A conformal image of the disc, of degree 13 and with twofold symmetry

The region is the image of |z| < 1 under f = z + z³/6 + z⁵/10 + z⁷/14 + z⁹/18 + z¹¹/44 + z¹³/52. Bound the lowest eigenvalue λ of the continuum −∇² with a hard wall.

Bounds are rounded outwards (lower ones down, upper ones up). Gaps and percentages come from the printed bounds.

Here f′ = 1 + z²/2 + z⁴/2 + z⁶/2 + z⁸/2 + z¹⁰/4 + z¹²/4. As (1 − z²)f′ = 1 − z²/2 − z¹⁰/4 − z¹⁴/4 has a positive real part, f is close-to-convex and so one-to-one (Kaplan). Pulled back to the disc, with z = r exp(iθ), the problem is −∇²ψ = λ|f′|²ψ. The area is π(1 + 1/12 + 1/20 + 1/28 + 1/36 + 1/176 + 1/208) ≤ 1.20732π, so with j = 2.4048255…, Faber–Krahn gives λ ≥ j²/1.20732 ≥ 4.790. The trial state 1 − r² gives λ ≤ 1/(1/6 + 1/240 + 1/840 + 1/2016 + 1/3960 + 1/27456 + 1/43680) ≤ 5.786. The torsion function solves −∇²w₁ = |f′|² term by term:

source | term of w₁ | ∫source×w₁/π
1 | (1 − r²)/4 | 0.134306
r⁴/4 | (1 − r⁶)/144 | 0.005765
r⁸/4 | (1 − r¹⁰)/400 | 0.002346
r¹²/4 | (1 − r¹⁴)/784 | 0.001271
r¹⁶/4 | (1 − r¹⁸)/1296 | 0.000797
r²⁰/16 | (1 − r²²)/7744 | 0.000137
r²⁴/16 | (1 − r²⁶)/10816 | 0.000100
r² × cos 2θ | (r² − r⁴)/12 × cos 2θ | 0.004878
r⁶/2 × cos 2θ | (r² − r⁸)/120 × cos 2θ | 0.001026
r¹⁰/2 × cos 2θ | (r² − r¹²)/280 × cos 2θ | 0.000567
r¹⁴/2 × cos 2θ | (r² − r¹⁶)/504 × cos 2θ | 0.000361
r¹⁸/4 × cos 2θ | (r² − r²⁰)/1584 × cos 2θ | 0.000125
r²²/8 × cos 2θ | (r² − r²⁴)/4576 × cos 2θ | 0.000046
r⁴ × cos 4θ | (r⁴ − r⁶)/20 × cos 4θ | 0.001277
r⁸/2 × cos 4θ | (r⁴ − r¹⁰)/168 × cos 4θ | 0.000354
r¹²/2 × cos 4θ | (r⁴ − r¹⁴)/360 × cos 4θ | 0.000225
r¹⁶/4 × cos 4θ | (r⁴ − r¹⁸)/1232 × cos 4θ | 0.000078
r²⁰/4 × cos 4θ | (r⁴ − r²²)/1872 × cos 4θ | 0.000057
r⁶ × cos 6θ | (r⁶ − r⁸)/28 × cos 6θ | 0.000476
r¹⁰/2 × cos 6θ | (r⁶ − r¹²)/216 × cos 6θ | 0.000151
r¹⁴/4 × cos 6θ | (r⁶ − r¹⁶)/880 × cos 6θ | 0.000052
r¹⁸/4 × cos 6θ | (r⁶ − r²⁰)/1456 × cos 6θ | 0.000038
r⁸ × cos 8θ | (r⁸ − r¹⁰)/36 × cos 8θ | 0.000200
r¹²/4 × cos 8θ | (r⁸ − r¹⁴)/528 × cos 8θ | 0.000034
r¹⁶/4 × cos 8θ | (r⁸ − r¹⁸)/1040 × cos 8θ | 0.000025
r¹⁰/2 × cos 10θ | (r¹⁰ − r¹²)/88 × cos 10θ | 0.000029
r¹⁴/4 × cos 10θ | (r¹⁰ − r¹⁶)/624 × cos 10θ | 0.000011
r¹²/2 × cos 12θ | (r¹² − r¹⁴)/104 × cos 12θ | 0.000013

The last column adds up to m₁ ≤ 0.15475. The disc with the same torsional rigidity πm₁ has a lower level (Kohler-Jobin), so λ ≥ j²/√(8m₁) ≥ 5.1976. Iterate −∇²wₙ₊₁ = |f′|²wₙ exactly, with mₙ = ∫|f′|²wₙ/π and m₀ = area/π. Then wₙ has the energy m₂ₙ₋₁/m₂ₙ, an upper bound, and the variance m₂ₙ₋₂/m₂ₙ − (m₂ₙ₋₁/m₂ₙ)². From below, Payne–Rayner's (∫ψ)² ≥ (4π/λ)∫ψ² gives λ²ⁿ⁺¹ ≥ 4/m₂ₙ, and Temple can use λ₂ ≥ 9.58, twice Faber–Krahn's bound (Krahn–Szegő).

n | m₂ₙ₋₁ | m₂ₙ | variance | Payne–Rayner | Temple | upper | Temple's gap/upper | time so far
1 | 0.154746 | 0.0267241 | 11.65 | 5.3094 | 2.716 | 5.791 | 53% | 9 ms
2 | 0.00479206 | 0.000866170 | 0.245 | 5.4061 | 5.471 | 5.5325 | 1.1% | 70 ms
3 | 0.000156882 | 2.84313×10⁻⁵ | 0.018 | 5.4383 | 5.5135 | 5.5180 | 0.082% | 0.3 s

The best mixtures of the first two, three and four iterates put λ in [5.488, 5.522], [5.51612, 5.51660] and [5.516557, 5.516560]. Against the last upper bound, Faber–Krahn is 13% too low, and Kohler-Jobin 5.8%.